Quantum Max Cut on a graph with 6 vertices and 9 edges, with weights

On 6 qubits, hᵢⱼ = (1 − SWAPᵢⱼ)/2 projects on a singlet. Bound the top eigenvalue λ of Σ w hᵢⱼ over the 9 edges:
w = 3 on 3–4, 3–6, 4–5, 5–6
w = 1 on 1–2, 2–3, 2–4, 2–5, 2–6

Bounds are rounded outwards (lower ones down, upper ones up). Percentages come from the printed bounds, and the share of λ that the matching achieves is rounded down.

Any state's score bounds λ from below. A maximum cut, {1,4,6} | {2,3,5}, misses 2–3, 2–5, and scores 15/2 as a product state. Singlets on the matching 1–2, 3–6, 4–5 leave 1/4 on the other edges, and score 7 + 10/4 = 9.5.

From above, a star of d edges has Σh ≤ (d+1)/2, so the positive parts of 2⟨h⟩ − 1 form a fractional matching. Its dual, yᵢ + yⱼ ≥ w with y = 3 on {4,6} and 1 on {2} (0 elsewhere), gives λ ≤ (17 + 7)/2 = 12.

Squares of Hermitian operators are nonnegative, and expand by h² = h and {hᵢⱼ, hᵢₖ} = (hᵢⱼ + hᵢₖ − hⱼₖ)/2. Images are under the 8 symmetries generated by (4 6) and (3 4)(5 6).
  (6 − h₂₃ − 4(h₃₄ + h₃₆))² = 36 − 7h₂₃ − 22(h₃₄ + h₃₆) − 2(h₂₄ + h₂₆) − 8h₄₆, weight 3, 4 images
  (8 − 2h₂₃ − 5(h₃₄ + h₃₆))² = 64 − 18h₂₃ − 37.5(h₃₄ + h₃₆) − 5(h₂₄ + h₂₆) − 12.5h₄₆, weight 4, 4 images
The weighted sum is ≥ 0, with constant 4×3×36 + 4×4×64 = 1456. Dropping non-edges, each coefficient of −h should reach 144w:
  1–2: 0, short by 144
  2–3, 2–4, 2–5, 2–6: 3×7 + 2×3×2 + 4×18 + 2×4×5 = 145
  3–4, 3–6, 4–5, 5–6: 2×3×22 + 2×4×37.5 = 432
Since h ≤ 1, λ ≤ (1456 + 144)/144 < 11.1112.

Diagonalization certifies 10.99999 ≤ λ ≤ 11.00001. Measured from the lower end, the stars are 9.1% off and these squares 1.0%. At level k of a hierarchy, a semidefinite program finds the best sum of squares of degree-k polynomials in Paulis or swaps:
  Pauli level 1 (5 moments): λ ≤ 14.1251, 28% off
  swap level 1 (15 moments): λ ≤ 11.00001, <0.001% off
  Pauli level 2 (15 moments): λ ≤ 11.00001, <0.001% off
  swap level 2 (19 moments, 0.2 s): λ ≤ 11.00001, <0.001% off

Total spin 3 scores 0. For each lower total spin S, the top eigenvalue, and its bound from swap level 1 with ⟨hS²⟩ = S(S+1)⟨h⟩ imposed:
  S = 2, irrep [5,1], dimension 6 − 1 = 5: 6.5; bound 6.501
  S = 1, irrep [4,2], dimension 15 − 6 = 9: 10; bound 10.001
  S = 0, irrep [3,3], dimension 20 − 15 = 5: 11; bound 11.001
Only S = 0 has a bound reaching λ.

By the printed squares alone, the matching achieves 9.5/11.1112 ≥ 85.4% of λ.